Raising a lower bound with cutting planes, one fixed square at a time: one C–H σ bond and two lone pairs of [CH₃S···CH₃···H]⁻ with C1 2.22 Å from S and 1.48 Å from H10

The reacting complex [CH₃S···CH₃···H]⁻, with C1 2.22 Å from S and 1.48 Å from H10, in a straight line. Its heavy atoms lie in the xy plane. We keep 6 electrons in 4 atom-centred combinations of RHF/cc-pVDZ orbitals, and freeze the other 30. They are 1 = p(C1→H10), 2 = s(H10), 3 = p(S), 4 = pz(S).

Let a_p and b_p remove an up and a down electron from orbital p, and E_pq = a_p†a_q + b_p†b_q. Then H = Σ h_pq E_pq + ½ Σ (pq|rs) (E_pq E_rs − δ_qr E_ps) is defined by these rounded integrals, with h_pq = h_qp and (pq|rs) = (qp|rs) = (rs|pq). Any others are set to zero. That can drop small repulsion integrals, apart from their mean field, which we add to h. With that and the rounding, this H is only a model of the active space. Energies are in millihartree.
h11 = −1386, h22 = −1206, h33 = −1660, h44 = −1636, h12 = −161, h13 = 127, h23 = −6
(11|11) = 667, (11|22) = 353, (11|33) = 252, (11|44) = 227, (22|22) = 651, (22|33) = 146, (22|44) = 139, (33|33) = 472, (33|44) = 410, (44|44) = 452
(12|12) = 12, (13|13) = 6, (14|14) = 2, (34|34) = 26
(11|12) = −24, (11|13) = 14, (11|23) = −6, (22|12) = 10, (22|13) = 13, (22|23) = −12, (33|12) = −14, (33|13) = −6, (33|23) = −5, (44|12) = −12, (44|13) = −4, (44|23) = −5

E₀ is the lowest energy of this finite-basis H for 6 electrons with total spin 0. ⟨H⟩ is linear in the moments γ_pq = ⟨E_pq⟩ and Γ(pq|rs) = ⟨E_pq E_rs⟩ − δ_qr γ_ps, the spin-free one- and two-electron reduced density matrices (RDMs). As H is real, we can take the state to be real, with γ_pq = γ_qp and Γ(pq|rs) = Γ(rs|pq) = Γ(qp|sr). Minimizing ⟨H⟩ over all values of the moments that meet a chosen set of necessary conditions is a semidefinite program, and gives a lower bound (the variational 2-RDM method, or bootstrap).

Our operators are the excitations E_pq, the triplet excitations M_pq = √6 b_p†a_q, the singlet pairs S_pq = b_q a_p + b_p a_q, the triplet pairs T_pq = √6 a_q a_p, the hole pairs S† and T†, and c_p = √2 a_p and c†. The square roots only clear fractions. Averaging a state over all directions of its spin leaves γ and Γ unchanged, so we always do so, for trial states too. Then γ and Γ determine the averages of our operators' products. Normal ordering gives
⟨M_pq†M_rs⟩ = 3δ_pr γ_qs − Γ(qp|rs) − 2Γ(qs|rp)
⟨S_pq†S_rs⟩ = Γ(pr|qs) + Γ(ps|qr)
⟨T_pq†T_rs⟩ = Γ(pr|qs) − Γ(ps|qr)
For holes, add 2δ_pq w_rs + 2δ_rs w_pq − δ_ps w_rq − δ_rq w_ps to each Γ(pq|rs), where w = δ − γ.

The N-representability conditions that we impose are:
- Sum rules, two for the number of electrons and one for the total spin: R = Σ γ_pp − 6, R_pq = Σ_r Γ(pq|rr) − 5γ_pq and V_pq = Σ_r Γ(pr|rq) + γ_pq are zero.
- Box bounds: 0 ≤ γ_pp ≤ 2, 0 ≤ Γ(pp|qq) ≤ 4, and any other γ is within ±1 and Γ within ±2.
- ⟨A†A⟩ ≥ 0 for each single operator A above.
- The square O†O has ⟨O†O⟩ ≥ 0 for every real combination O of the operators in a chosen basis, so that their moment matrix ⟨A†B⟩ is positive semidefinite. It has a block for each type of operator, and the constant 1 counts as type E. Complete blocks give the P (S, T), Q (S†, T†) and G (E, M) conditions. With only two holes, Q alone would already be exact.

This H is small enough to diagonalize, so we do that first. To make a trial state, we take the main kets of the exact lowest state, and optimize and round their amplitudes. This trial state, which we don't normalize, gives an upper bound. In its kets, pq creates the singlet pair a_p†b_q† + a_q†b_p†, and pp creates a_p†b_p†.
ψ = 50|22 33 44⟩ + 47|12 33 44⟩ + 25|11 33 44⟩ − 22|13 22 44⟩ + 17|11 23 44⟩ + 6|11 22 44⟩
Its energy is U ≈ −5197.122, and its correlation energy, counted from the determinant of its most occupied natural orbitals, is 15.9. The orbitals hold 0.86, 1.32, 1.82 and 2.00 electrons. By the gap we mean U minus the lower bound, and by a gain or loss a rise or fall of the lower bound. We also solve with complete blocks beforehand, and use that bound and E₀ to judge our progress and decide when to stop.

We start with these operators in the basis:
Complete blocks: S, T
The bound is then −5413.5.

Instead of enlarging the basis, we now add cutting planes: single conditions ⟨O†O⟩ ≥ 0, in which O has up to 3 terms with fixed coefficients. The most violated cut on a few operators is the lowest eigenvector of their moment matrix at the minimizer. We also try 1 − θ times that matrix plus θ times the trial state's, which favours an O that nearly annihilates ψ. The eigenvectors are scaled and rounded to integers.

If the square averages to −v at the minimizer and to s in ψ, then moving the minimizer a fraction v/(v + s) of the way to ψ satisfies the cut. So its gain has the ceiling gap × v/(v + s). At each step we search all the operators, in the basis or not, for small sets that give a violated cut, and shortlist up to ten by cheap estimates that use ψ. We make their cuts for θ = 0, 0.5, 0.8 and 0.95, and discard any that the minimizer satisfies. We try the rest by solving again, and keep the best. Those that we show or work through are picked afterwards: the winner, and a random sample that favours cuts from the same set. Choices are made before rounding, and ties or very near ties are broken arbitrarily. Gains, losses and computed bounds follow from the rounded gaps, so a very small gain or loss shows as zero. Moments, matrix entries, weights and other diagnostics are each rounded from unrounded values, so they can disagree in the last digits, or show as zero when small. Numbers are computed in floating point unless they are called proved. Proved bounds are rounded outwards, and the windows between them come from the printed numbers, as do percentages. By the minimizer we mean the optimal moments, taken near their analytic centre if they aren't unique.

Steps 1 to 4, showing only what we keep:
step | gap | θ | O | ⟨O†O⟩ | in ψ | ceiling | gain
1 | 216.4 | 0.8 | 3 c1† − 3 c3† + 2 c2† | −20 | 0.4 | 212 | 91.7
2 | 124.7 | 0 | S33† + S44† | −7.0 | 0.02 | 124 | 42.3
3 | 82.4 | 0 | M12 − M32 | −4.8 | 0.68 | 72 | 28.8
4 | 53.6 | 0 | 2 S22† + S12† | −1.6 | <0.01 | 54 | 13.0

The dual solution is a certificate: it writes ⟨H⟩ as the bound plus nonnegative terms, such as weighted squares. A term's slack is its value in ψ, so the slacks add up to the gap and show where the bound, or ψ, falls short. In a tight certificate, an operator's square can therefore have a large weight only if the operator nearly annihilates ψ. A certificate's split into squares isn't unique, so squares that we quote in different places can come from different splits.

Step 5. The gap is 40.6. We try 20 cuts, and show 6.
Slack in each block or other part of the certificate, leaving out any that rounds to zero: box bounds 1.1, single operators 4.8, cuts 4.3, S 27.4, T 3.0.
Terms with most slack, taking at most one from each block: the square of S11 − 0.34 S12 + 0.32 S22 + 0.21 S23 + … with weight 28 has 15.
The minimizer has Γ(11|23) = 1.25 (0.46 in ψ; coefficient −12 in ⟨H⟩, counting every term with this moment) and Γ(11|22) = 1.41 (0.84 in ψ). For A = M21 and B = M31,
⟨A†A⟩ = 3γ11 − 2Γ(11|22) − Γ(12|21) = 0.10
⟨A†B⟩ = −2Γ(11|23) − Γ(12|31) = −2.225, ⟨B†B⟩ = 3γ11 − 2Γ(11|33) − Γ(13|31) = 0.10
In ψ, these entries are 0.60; −0.347, 0.214.
θ | O | ⟨O†O⟩ | in ψ | ceiling | gain
0 | A + B | −4.3 | 0.12 | 39 | 17.3
0.95 | 3B + 2A | −25 | 0.2 | 40 | 17.5
0 | M12 + M22 | −1.5 | 0.02 | 40 | 14.9
0.95 | 3 M23 + 2 M13 − 2 M31 | −44 | 1.6 | 39 | 13.0
0 | S11† + S12† + S33† | −6.4 | 0.04 | 40 | 14.9
0.8 | 2 S22† + 2 S33† + S12† | −22 | 0.1 | 40 | 12.0
We keep the square of 3 M31 + 2 M21. The operator M21 + 2 M31 puts an electron into the combination of orbitals φ2 + 2φ3 (where φ_p is orbital p), which already holds 1.99 electrons. So its square averages to only 0.070 in ψ, against 0.60 for M21 alone.

Step 6. The gap is 23.14. We try 16 cuts, and show 6.
Terms with most slack: the square of S11 + 0.33 S13 − 0.26 S12 − 0.06 S22 + … with weight 80 has 7; the square of M12 − M32 with weight 4.9 has 3.4.
The minimizer has Γ(11|22) = 1.13 (0.84 in ψ) and Γ(13|22) = −0.92 (−0.72 in ψ; coefficient 26 in ⟨H⟩). For A = M12, B = M22 and C = M32,
⟨A†A⟩ = 3γ22 − 2Γ(11|22) − Γ(12|21) = 1.51
⟨A†B⟩ = −3Γ(12|22) = −2.07, ⟨B†B⟩ = 3γ22 − 3Γ(22|22) = 1.79
⟨A†C⟩ = −Γ(12|23) − 2Γ(13|22) = 1.12, ⟨B†C⟩ = −3Γ(22|23) = −0.27, ⟨C†C⟩ = 3γ22 − 2Γ(22|33) − Γ(23|32) = 0.73
In ψ, these entries are 1.96; −1.79, 1.64; 0.81, −0.75, 0.34.
θ | O | ⟨O†O⟩ | in ψ | ceiling | gain
0 | 3A + 2B − 2C | −12 | 0.4 | 22.4 | 6.90
0.8 | 4A + 3B − 3C | −25 | 0.3 | 22.9 | 6.54
0.95 | 5A + 4B − 3C | −37 | 0.4 | 22.9 | 7.42
0.8 | M12 + M22 | −0.83 | 0.022 | 22.5 | 3.58
0 | M14 + M24 − M42 | −11 | 0.3 | 22.5 | 0.42
0.95 | S11† + S12† | −0.82 | 0.004 | 23.0 | 2.43
We keep the square of 5 M12 + 4 M22 − 3 M32. The operator M32 − 0.4 M12 puts an electron into the bonding combination of p(S) and p(C1→H10), φ3 − 0.4φ1, which already holds 2.00 electrons. So its square averages to only 0.0078 in ψ, against 0.34 for M32 alone.

Step 7. The gap is 15.72. We try 19 cuts, and show 8.
Terms with most slack: the square of S11 − 0.87 S12 + 0.54 S22 − 0.1 S33 + … with weight 49 has 6.1; the square of c1† − c3† + 0.67 c2† with weight 36 has 1.6; the square of S33† with weight 94 has 1.5.
The minimizer has Γ(14|14) = −0.55 (0.00 in ψ; coefficient 2 in ⟨H⟩). For A = S44† and B = S11†,
⟨A†A⟩ = 4 − 4γ44 + 2Γ(44|44) = 0
⟨A†B⟩ = 2Γ(14|14) = −1.09, ⟨B†B⟩ = 4 − 4γ11 + 2Γ(11|11) = 0.70
In ψ, these entries are 0; 0, 1.10.
θ | O | ⟨O†O⟩ | in ψ | ceiling | gain
0 | 3A + 2B | −10 | 4.4 | 10.9 | 0.84
0.5 | 2A + B | −3.7 | 1.1 | 12.1 | 0.90
0.8 | 4A + B | −8.0 | 1.1 | 13.8 | 0.99
0.95 | 14A + B | −30 | 1.1 | 15.2 | 1.05
0.5 | 3 E41 + 2 E14 + 2 E24 | −17 | 0.5 | 15.3 | 0.64
0.5 | 4 M41 − M14 | −10 | 3.4 | 11.7 | 0.80
0.5 | S11† + S12† + S44† | −6.3 | <0.01 | 15.7 | 0.73
0.95 | 2 S23† − 2 S44† − S12† | −18 | 0.1 | 15.6 | 0.61
We keep the square of 14 S44† + S11†. Since S44† puts an electron into the nearly full pz(S), it nearly annihilates ψ, and its square averages to about 0 there.

Step 8. The gap is 14.67. We try 17 cuts, and show 6.
Slack by part: single operators 1.5, cuts 2.1, S 10.6, T 0.5.
The minimizer has Γ(12|23) = 0.81 (0.62 in ψ; coefficient 0 in ⟨H⟩) and Γ(11|22) = 1.03 (0.84 in ψ). For A = M22, B = M11 and C = M13,
⟨A†A⟩ = 3γ22 − 3Γ(22|22) = 1.80
⟨A†B⟩ = −Γ(11|22) − 2Γ(12|21) = −1.653, ⟨B†B⟩ = 3γ11 − 3Γ(11|11) = 2.224
⟨A†C⟩ = −2Γ(12|23) − Γ(13|22) = −0.906, ⟨B†C⟩ = 3γ13 − 3Γ(11|13) = −0.738, ⟨C†C⟩ = 3γ33 − 2Γ(11|33) − Γ(13|31) = 2.68
In ψ, these entries are 1.6425; −1.4525, 1.771; −0.5254, −0.7233, 3.096.
θ | O | ⟨O†O⟩ | in ψ | ceiling | gain
0 | 6A + 5B + 3C | −9.4 | 3.5 | 10.7 | 1.10
0.5 | 9A + 8B + 4C | −19 | 2.6 | 12.9 | 1.63
0.8 | 7B + 7A + 3C | −10 | 0.3 | 14.2 | 0.98
0.95 | 12B + 12A + 5C | −27 | 0.8 | 14.2 | 0.88
0.8 | S11† + S12† − S33† | −2.6 | <0.01 | 14.7 | 1.15
0 | S22† − S33† | −1.4 | 0.16 | 13.2 | 1.16
We keep the square of 9 M22 + 8 M11 + 4 M13. To see why M22 and M11 go together, note that M22|12 33 44⟩ = −M11|12 33 44⟩. So this ket of ψ is annihilated by M22 + M11. Its square averages to 0.51 in ψ, against 1.6 for M22 alone.

Step 9. The gap is 13.04. We try 15 cuts, and show 7.
The minimizer has Γ(23|23) = 0.25 (0.03 in ψ; coefficient 0 in ⟨H⟩) and Γ(13|23) = 0.10 (−0.06 in ψ; coefficient 0 in ⟨H⟩). For A = S22†, B = S33† and C = S12†,
⟨A†A⟩ = 4 − 4γ22 + 2Γ(22|22) = 0.24
⟨A†B⟩ = 2Γ(23|23) = 0.506, ⟨B†B⟩ = 4 − 4γ33 + 2Γ(33|33) = 0
⟨A†C⟩ = −2γ12 + 2Γ(12|22) = −0.51, ⟨B†C⟩ = 2Γ(13|23) = 0.21, ⟨C†C⟩ = 2 − γ11 − γ22 + Γ(11|22) + Γ(12|21) = 1.09
In ψ, these entries are 0.274; 0.066, 0.016; −0.515, −0.124, 0.97.
θ | O | ⟨O†O⟩ | in ψ | ceiling | gain
0 | 2A − 2B + C | −4.9 | 0.04 | 12.9 | 0.38
0.95 | 5A − 5B + 2C | −29 | <0.1 | 13.0 | 0.41
0.5 | 2 M11 − 2 M12 + M13 | −1.3 | 0.05 | 12.6 | 4.64
0.5 | 3 M31 − M11 | −1.0 | 0.02 | 12.8 | 0.70
0.5 | 5 M31 − 2 M12 + M13 | −6.1 | 0.42 | 12.2 | 1.16
0.8 | 3 S23† + S11† | −0.58 | <0.001 | 13.0 | 0.57
0.95 | 3 S33† − S22† | −2.8 | 0.02 | 12.9 | 0.52
We keep the square of 2 M11 − 2 M12 + M13. Note that M11|12 33 44⟩ = M12|22 33 44⟩. These kets have amplitudes 47 and 50 in ψ, so they cancel in M11 − 0.94 M12. Its square averages to 0.60 in ψ, against 1.8 for M11 alone.

Step 10. The gap is 8.40. We try 12 cuts, and show 5.
Slack by part: single operators 1.7, cuts 2.6, S 3.3, T 0.8.
Terms with most slack: the square of S33† with weight 107 has 1.7; the square of S14 − 0.58 S24 + 0.5 S34 with weight 13 has 1.6.
The minimizer has Γ(13|44) = −1.38 (−0.89 in ψ; coefficient −8 in ⟨H⟩). For A = M34 and B = M14,
⟨A†A⟩ = 3γ44 − 2Γ(33|44) − Γ(34|43) = 0.39
⟨A†B⟩ = −2Γ(13|44) − Γ(14|43) = 2.24, ⟨B†B⟩ = 3γ44 − 2Γ(11|44) − Γ(14|41) = 3.50
In ψ, these entries are 0.532; 1.335, 3.41.
θ | O | ⟨O†O⟩ | in ψ | ceiling | gain
0 | 2A − B | −3.9 | 0.20 | 8.0 | 1.58
0.8 | 5A − 2B | −21 | 0.2 | 8.3 | 1.69
0.5 | M41 − M43 | −1.4 | 0 | 8.4 | 1.47
0 | S13† − S22† − S33† | −1.5 | 0.04 | 8.2 | 0.70
0.95 | S14† + S34† | −0.70 | 0 | 8.4 | 1.05
We keep the square of 5 M34 − 2 M14. The operator M14 − 2.6 M34 puts an electron into the bonding combination of p(C1→H10) and p(S), φ1 − 2.6φ3, which already holds 2.00 electrons. So its square averages to only 0.066 in ψ, against 3.4 for M14 alone.

Step 11. The gap is 6.71. We try 14 cuts, and show 8.
The minimizer has Γ(23|23) = −0.25 (0.03 in ψ; coefficient 0 in ⟨H⟩) and Γ(13|23) = −0.28 (−0.06 in ψ; coefficient 0 in ⟨H⟩). For A = M13, B = M23 and C = M32,
⟨A†A⟩ = 3γ33 − 2Γ(11|33) − Γ(13|31) = 3.06
⟨A†B⟩ = −2Γ(12|33) − Γ(13|32) = −2.507, ⟨B†B⟩ = 3γ33 − 2Γ(22|33) − Γ(23|32) = 1.86
⟨A†C⟩ = −3Γ(13|23) = 0.847, ⟨B†C⟩ = −3Γ(23|23) = 0.754, ⟨C†C⟩ = 3γ22 − 2Γ(22|33) − Γ(23|32) = 0.35
In ψ, these entries are 3.10; −2.32, 1.863; 0.185, −0.10, 0.34.
θ | O | ⟨O†O⟩ | in ψ | ceiling | gain
0 | A + B − C | −2.9 | 0.49 | 5.7 | 0.46
0.8 | 4B + 3A − 3C | −33 | 4.2 | 6.0 | 0.52
0.95 | 4B + 3A − 2C | −24 | 2.8 | 6.0 | 0.60
0 | E42 − E43 | −0.36 | 0 | 6.7 | 0.39
0.8 | 3 M23 + 2 M13 − 2 M31 | −11 | 1.6 | 5.9 | 0.39
0 | 2 S22† + 2 S33† + S12† | −6.3 | 0.10 | 6.6 | 0.46
0.95 | 2 S23† + 2 S33† + S22† | −4.3 | <0.01 | 6.7 | 0.42
0 | S22† + S33† | −0.75 | 0.42 | 4.3 | 0.27
We keep the square of 4 M23 + 3 M13 − 2 M32. The operator M13 + 1.3 M23 puts an electron into the bonding combination of p(C1→H10) and s(H10), φ1 + 1.3φ2, which already holds 1.97 electrons. So its square averages to only 0.22 in ψ, against 3.1 for M13 alone.

Step 12. The gap is 6.11. We try 12 cuts, and show 7.
Terms with most slack: the square of S33† with weight 103 has 1.6; the square of c1† − c3† + 0.67 c2† with weight 32 has 1.5.
The minimizer has Γ(13|13) = 0.16 (0.07 in ψ; coefficient 6 in ⟨H⟩). For A = S33† and B = S11†,
⟨A†A⟩ = 4 − 4γ33 + 2Γ(33|33) = 0
⟨A†B⟩ = 2Γ(13|13) = 0.326, ⟨B†B⟩ = 4 − 4γ11 + 2Γ(11|11) = 1.15
In ψ, these entries are 0.0158; 0.1315, 1.10.
θ | O | ⟨O†O⟩ | in ψ | ceiling | gain
0 | 4A − B | −1.5 | 0.30 | 5.1 | 0.18
0.5 | 5A − B | −2.1 | 0.18 | 5.6 | 0.22
0.8 | 6A − B | −2.8 | 0.09 | 5.9 | 0.25
0.95 | 8A − B | −4.1 | <0.01 | 6.1 | 0.30
0.95 | M42 + M43 | −1.1 | 0 | 6.1 | 0.09
0.5 | S24† − S34† | −0.77 | 0 | 6.1 | 0.10
0 | T12† − T13† + T23† | −0.30 | 0 | 6.1 | 0.12
We keep the square of 8 S33† − S11†. Note that S33†|11 22 44⟩ = S11†|22 33 44⟩. These kets have amplitudes 6 and 50 in ψ, so they cancel in S33† − 0.12 S11†. Its square averages to 0 in ψ, against 0.016 for S33† alone.

Step 13. The gap is 5.81. We try 5 cuts, and show 4.
The minimizer has γ23 = 0.30 (0.34 in ψ; coefficient −12 in ⟨H⟩). For A = T12† and B = T13†,
⟨A†A⟩ = 6 − 3γ11 − 3γ22 + Γ(11|22) − Γ(12|21) = 0
⟨A†B⟩ = −3γ23 + Γ(11|23) − Γ(12|31) = 0.125, ⟨B†B⟩ = 6 − 3γ11 − 3γ33 + Γ(11|33) − Γ(13|31) = 0
In ψ, these entries are 0; 0, 0.
θ | O | ⟨O†O⟩ | in ψ | ceiling | gain
0 | A − B | −0.25 | 0 | 5.8 | 0.34
0.5 | 2 S22† − S11† | −0.20 | 0 | 5.8 | 0.32
0.8 | 2 S23† − 2 S33† − S12† | −3.1 | <0.01 | 5.8 | 0.27
0.8 | S24† + S34† | −0.56 | 0 | 5.8 | 0.21
We keep the square of T12† − T13†.

Step 14. The gap is 5.47. We try 12 cuts, and show 5.
The minimizer has Γ(13|23) = −0.18 (−0.06 in ψ; coefficient 0 in ⟨H⟩) and Γ(13|33) = −0.50 (−0.42 in ψ; coefficient −12 in ⟨H⟩). For A = S33†, B = S12† and C = S13†,
⟨A†A⟩ = 4 − 4γ33 + 2Γ(33|33) = 0
⟨A†B⟩ = 2Γ(13|23) = −0.36, ⟨B†B⟩ = 2 − γ11 − γ22 + Γ(11|22) + Γ(12|21) = 0.99
⟨A†C⟩ = −2γ13 + 2Γ(13|33) = −0.084, ⟨B†C⟩ = −γ23 + Γ(11|23) + Γ(12|31) = −0.43, ⟨C†C⟩ = 2 − γ11 − γ33 + Γ(11|33) + Γ(13|31) = 0.18
In ψ, these entries are 0.016; −0.124, 0.968; 0.058, −0.453, 0.212.
θ | O | ⟨O†O⟩ | in ψ | ceiling | gain
0 | 2A + B + C | −1.5 | 0.07 | 5.2 | 1.78
0.5 | 4A + 3C + 2B | −7.4 | 0.01 | 5.5 | 1.98
0.5 | 5 E34 − 2 E14 | −3.1 | 0.08 | 5.3 | 1.06
0.8 | 4 M21 − 3 M33 + 2 M12 | −9.2 | 0.03 | 5.5 | 0.62
0.95 | 5 M44 + 3 M31 + 2 M21 | −11 | 0.2 | 5.4 | 1.15
We keep the square of 4 S33† + 3 S13† + 2 S12†. The operator S12† + 2 S13† puts an electron into the combination of orbitals φ2 + 2φ3, which already holds 1.99 electrons. So its square averages to only 0.004 in ψ, against 1.0 for S12† alone.

Step 15. The gap is 3.49. We try 15 cuts, and show 6.
Slack by part: single operators 0.67, cuts 1.29, S 0.93, T 0.60.
The minimizer has Γ(23|33) = 0.19 (0.32 in ψ; coefficient −10 in ⟨H⟩) and γ33 = 1.855 (1.823 in ψ). For A = S23†, B = S33† and C = S11†,
⟨A†A⟩ = 2 − γ22 − γ33 + Γ(22|33) + Γ(23|32) = 0.10
⟨A†B⟩ = −2γ23 + 2Γ(23|33) = −0.217, ⟨B†B⟩ = 4 − 4γ33 + 2Γ(33|33) = 0
⟨A†C⟩ = 2Γ(12|13) = −0.45, ⟨B†C⟩ = 2Γ(13|13) = 0.08, ⟨C†C⟩ = 4 − 4γ11 + 2Γ(11|11) = 1.24
In ψ, these entries are 0.127; −0.045, 0.016; −0.373, 0.132, 1.10.
θ | O | ⟨O†O⟩ | in ψ | ceiling | gain
0 | 3A + 3B + C | −4.0 | 0.13 | 3.4 | 0.11
0.8 | 4A + 4B + C | −7.1 | 0.02 | 3.5 | 0.11
0.8 | 5 M31 + 3 M21 | −0.25 | 0.36 | 1.43 | 0.07
0 | M42 + M43 | −0.50 | 0 | 3.5 | 0.06
0.8 | 3 S23† + S11† | −0.58 | <0.001 | 3.5 | 0.19
0 | 13 S33† − S11† | −0.77 | 0.34 | 2.42 | 0.32
We keep the square of 13 S33† − S11†.

Steps 16 to 25, showing only what we keep:
step | gap | θ | O | ⟨O†O⟩ | in ψ | ceiling | gain
16 | 3.17 | 0 | 6 M31 − 2 M12 − M23 | −4.6 | 0.32 | 3.0 | 0.27
17 | 2.899 | 0.95 | 11 S23† − 4 S12† | −2.5 | <0.01 | 2.90 | 0.192
18 | 2.707 | 0 | T13† − T23† | −0.14 | 0 | 2.71 | 0.127
19 | 2.580 | 0.95 | 15 S22† + 8 S12† | −0.50 | <0.001 | 2.58 | 0.121
20 | 2.459 | 0.5 | 7 S13† − 3 S11† | −2.3 | 0.01 | 2.45 | 0.124
21 | 2.335 | 0 | 4 S33† − S13† | −0.23 | 0.002 | 2.31 | 0.325
22 | 2.010 | 0 | 3 S23† + S11† | −0.12 | <0.001 | 2.01 | 0.239
23 | 1.771 | 0.5 | 10 S12† + 9 S11† | −2.4 | 0.18 | 1.65 | 0.129
24 | 1.642 | 0 | 2 S13† + S12† | −0.085 | 0.0039 | 1.57 | 0.182
25 | 1.460 | 0 | T12† − T23† | −0.049 | 0 | 1.46 | 0.128

With 25 cuts, the bound is −5198.454 and the gap is 1.332. We stop here to keep the program small. These are the cuts' weights in the final certificate, and what each is now worth:
step | gain when added | weight now | loss if removed now
1 | 91.7 | 0 | 0.000
2 | 42.3 | 6.5 | 47.9
3 | 28.8 | 0 | 0.000
4 | 13.0 | 0 | 0.000
5 | 17.5 | 0 | 0.000
6 | 7.42 | 0.34 | 2.30
7 | 1.05 | 0.036 | 1.439
8 | 1.63 | 0 | 0.000
9 | 4.64 | 4.2 | 0.509
10 | 1.69 | 0 | 0.000
11 | 0.60 | 0 | 0.000
12 | 0.30 | 0.30 | 0.013
13 | 0.34 | 4.4 | 0.261
14 | 1.98 | 0.60 | 1.198
15 | 0.32 | 0.38 | 0.102
16 | 0.27 | 0 | 0.000
17 | 0.192 | 0.27 | 0.201
18 | 0.127 | 1.1 | 0.202
19 | 0.121 | 0.40 | 0.154
20 | 0.124 | 1.7 | 0.857
21 | 0.325 | 3.0 | 0.280
22 | 0.239 | 1.6 | 0.134
23 | 0.129 | 0.42 | 0.439
24 | 0.182 | 7.3 | 0.310
25 | 0.128 | 4.8 | 0.128
Putting the cuts' terms into the basis instead (23 more operators), so that the solver can choose the coefficients, leaves a gap of 0.023.

For comparison, we can always take the most violated cut that we find, with θ = 0. To offset the factors √6, we divide the violations in blocks M, T and T† by 3 before comparing them. That gives these cuts and gaps: S33† + S44† → 174.8; 2 S11† + 2 S44† + S12† → 172.8; E14 + E24 − E34 → 121.6; S11† + S12† + S33† → 108.0; S22† − S33† − S44† → 107.3; S13† − S33† + S44† → 91.7; M14 + M24 − M34 → 63.7; 2 S22† + S12† + S23† → 47.5; 3 S11† + 2 S12† − 2 S33† → 37.3; 2 S22† + S12† − S23† → 24.41. After as many cuts, the search above had 6.71.

Completing every block, which gives all of P, Q and G, would leave a gap of 0.023. Adding the T1 and T2 conditions as well, ⟨O†O + OO†⟩ ≥ 0 for every cubic O, would leave 0.023.

For a proof in whole numbers, we take the conditions that we chose, and leave out operators or split blocks wherever that loses little. We then search for whole numbers near their sum-of-squares certificate for 400⟨H⟩, by lattice reduction and simulated annealing, having found nothing good enough for 20⟨H⟩, 40⟨H⟩ or 100⟨H⟩. Each Gram matrix Z below is given by its lower triangle. It is positive semidefinite, since in Gaussian elimination every pivot is positive, and so Σ Z_AB ⟨A†B⟩ ≥ 0.

S11: 50268
S12: −28262 26337
S13: 23939 −12848 11486
S22: 1200 −10578 0 9418
S23: −1956 5149 −738 −3892 1687
S33: 3343 −1792 1619 0 −116 233
Pivots: 50268, 10447, 50, 0.49, 3.7, 0.008

S14: 416
S24: −338 275
S34: 143 −116 50
Pivots: 416, 0.38, 0.75

T12: 642
T23: −246 95
Pivots: 642, 0.74

Single squares, with |O|² = O†O: 132|5 M12 + 4 M22 − 3 M32|² + 1839|2 M11 − 2 M12 + M13|² + 36306|S44†|² + 96725|S34†|² + 34577|S14†|² + 2600|S33† + S44†|² + 14|14 S44† + S11†|² + 652|3 S23† + S11†|² + 224|4 S33† + 3 S13† + 2 S12†|² + 161|10 S12† + 9 S11†|² + 211|13 S33† − S11†|² + 104|11 S23† − 4 S12†|² + 699|7 S13† − 3 S11†|² + 155|15 S22† + 8 S12†|² + 1141|4 S33† − S13†|² + 2835|2 S13† + S12†|² + 3347|T13†|² + 73356|T12†|² + 2038|T12† − T13†|² + 400|T13† − T23†|² + 2164|T12† − T23†|²
Sum rules: −64251 R + 13521 R11 − 8924 R12 − 3486 R13 + 13039 R22 − 3768 R23 + 24939 R33 + 42286 R44 + 993 V11 + 676 V12 − 286 V13 + 34911 V22 + 232 V23 − 51203 V33 − 35186 V44
Subtract the averages of all these from 400⟨H⟩. For example, these coefficients of 400⟨H⟩ split as follows:
γ12: −128800 = −174096 (single squares) + 45296 (sum rules)
γ13: 101600 = 84456 (single squares) + 17144 (sum rules)
Γ(12|33): −11200 = −800 (single squares) − 1476 (S) − 8924 (sum rules)
Γ(12|44): −9600 = −676 (S) − 8924 (sum rules)
Γ(34|43): 10400 = 96725 (single squares) + 50 (S) − 86389 (sum rules) + 14 (remainder)
The remainder is −1988114 − 4γ23 − 45631γ44 − Γ(11|33) + 4Γ(12|31) + 16Γ(14|14) + 14Γ(34|43), which by the box bounds is at least −2079452.
So E₀ ≥ −2079452/400. The computed bound was −5198.454, so this shorter proof gives up 0.176.

With the trial state, we have proved −5198.630 ≤ E₀ ≤ −5197.121, a window of 1.509, or 9.5% of ψ's correlation energy. Our earlier diagonalization gave E₀ ≈ −5197.144, so the lower bound is off by 1.486 and the upper by 0.023.